Bounds on the magnetization of the Kondo lattice model on the sawtooth chain at n = 1/4

Spin-½ electrons move on an infinite one-dimensional lattice with sites A and B in each cell. Each site i also has a localized spin ½, labelled i′. Each cell's bonds, with the far end's cell offset in brackets, are of two types:
  α (base): A–A(1), with t = 1
  β (teeth): A–B, B–A(1), with t = 1.4
Coordination numbers are 4 for A, and 2 for B.

  H = −Σ_bonds t T_ij + Σ_sites J_K S_i·S_i′,

with T_ij = Σ_σ (c†_iσ c_jσ + h.c.), n_i = n_i↑ + n_i↓ and S_i the spin at i. Here J_K = 1. There are n = 1/4 electrons per site, or 1/2 per cell. Let m be twice the total Sᶻ per site, and e(m) the lowest energy per site at that m. How large can m be in a ground state, with and without a field term −b m?

Bounds are rounded outwards (lower ones down, upper ones up), and the lines' intercepts down. Percentages come from the printed numbers, and the percentage of saturation is rounded up.

Lower bounds come from Anderson's argument. In a symmetry-averaged state equivalent terms have equal means, so one cell of H − μ Σ n_i − 2bSᶻ has the same mean as any cluster operator h with the same total coefficient for each type of term. That mean is at least the lowest level of h over all particle numbers. The coefficients are optimized on the sites A0 B0 A1, and then on A0 B0 A1 B1 A2, there with T_ij and S_i·S_j allowed on further pairs, in 4 s a point. Sites are named by position, so B1 is site B of cell 1. Upper bounds are from matrix-product states of bond dimension up to 56. The gap between the two is given relative to the energy 0.786 that the lowest trial state gains over uncorrelated sites, filled at random so as to minimize just the on-site terms. These have energy −0.188.

At m = 1/4, with sites numbered from 1 as listed, the coefficients on three sites, at μ = −4.42 and b = 0, round to
  h = −T_13 − 2.8(T_12 + T_23)/2 + (S_1·S_1′ + S_3·S_3′)/2 + S_2·S_2′ + 4.42(n_1 + n_3)/2 + 4.42 n_2.
With 0, 1, 2, … electrons the lowest levels are about 0.000, −0.003, 0.49, 3.45, 6.92, 11.69, 17.68. The proved minimum gives e ≥ [−0.0030 − 4.42 × 0.5]/2 ≥ −1.107.

At m = 1, the coefficients on three sites, at μ = −4.076 and b = 0.353, round to
  h = −T_13 − 2.8(T_12 + T_23)/2 + (S_1·S_1′ + S_3·S_3′)/2 + S_2·S_2′ + 4.076(n_1 + n_3)/2 + 4.076 n_2 − 0.706(Sᶻ_1 + Sᶻ_3)/2 − 0.706(Sᶻ_1′ + Sᶻ_3′)/2 − 0.706 Sᶻ_2 − 0.706 Sᶻ_2′.
The levels are about −0.706, −0.706, −0.60, 2.36, 5.48, 10.27, 15.60. The proved minimum gives e ≥ [−0.7063 − 4.076 × 0.5 + 0.353 × 2]/2 ≥ −1.020.

The table's other lower bounds, including all those on 5 sites, come from separate certificates that are not shown. Unless stated otherwise, what follows uses the better lower bound in each row. Full polarization is m = 5/4. Each certificate holds at every m, as a line of slope b below e(m).
m | lower bound, 3 sites | lower bound, 5 sites | upper bound | gap | the better bound's line
0 | −1.107 | −1.053 | −0.974 | 10% | −1.053
1/4 | −1.107 | −1.053 | −0.974 | 10% | −1.053
1/2 | −1.107 | −1.053 | −0.972 | 10% | −1.053
3/4 | −1.106 | −1.051 | −0.970 | 10% | −1.066 + 0.019m
1 | −1.020 | −1.006 | −0.951 | 7.0% | −1.333 + 0.327m
5/4 | −0.931 | −0.810 | −0.749 | 7.8% | –
At full polarization any large enough b will do, so no line is listed.

Without a field, no line may lie above a trial energy at the ground state's m. Here the state with m = 0 reaches −0.974, so m ≤ (−0.974 + 1.333)/0.327 ≤ 1.10. That is 88% of saturation at most. By convexity and spin reversal e(0) is the minimum, so full polarization costs at least −0.810 + 0.974 = 0.164 and at most −0.749 + 1.053 = 0.304 per site. To beat the state with m = 1, saturation needs b ≥ (−0.810 + 0.951)/0.25 ≥ 0.564.

In a field, m minimizes e − bm. A line a + sm and a trial value Φ of e − bm then require a + (s − b)m ≤ Φ.
  At b = 0.06 the state with m = 3/4 reaches −1.015, so m ≤ (−1.015 + 1.333)/(0.327 − 0.06) ≤ 1.20.
  At b = 0.14 the state with m = 1 reaches −1.091, so m ≥ (−1.091 + 1.053)/(0 − 0.14) ≥ 0.27.
  At b = 0.2 the state with m = 1 reaches −1.151, so m ≥ (−1.151 + 1.053)/(0 − 0.2) ≥ 0.49.
  At b = 0.26 the state with m = 1 reaches −1.211, so m ≥ (−1.211 + 1.053)/(0 − 0.26) ≥ 0.60.

Convexity also brackets the field that holds a given m between chords (lower limits under 0.01 are left out):
  m = 1/4: b ≤ (−0.951 + 1.053)/0.75 ≤ 0.14
  m = 1/2: b ≤ (−0.951 + 1.053)/0.5 ≤ 0.21
  m = 3/4: b ≤ (−0.951 + 1.051)/0.25 ≤ 0.40
  m = 1: b ≤ (−0.749 + 1.006)/0.25 ≤ 1.03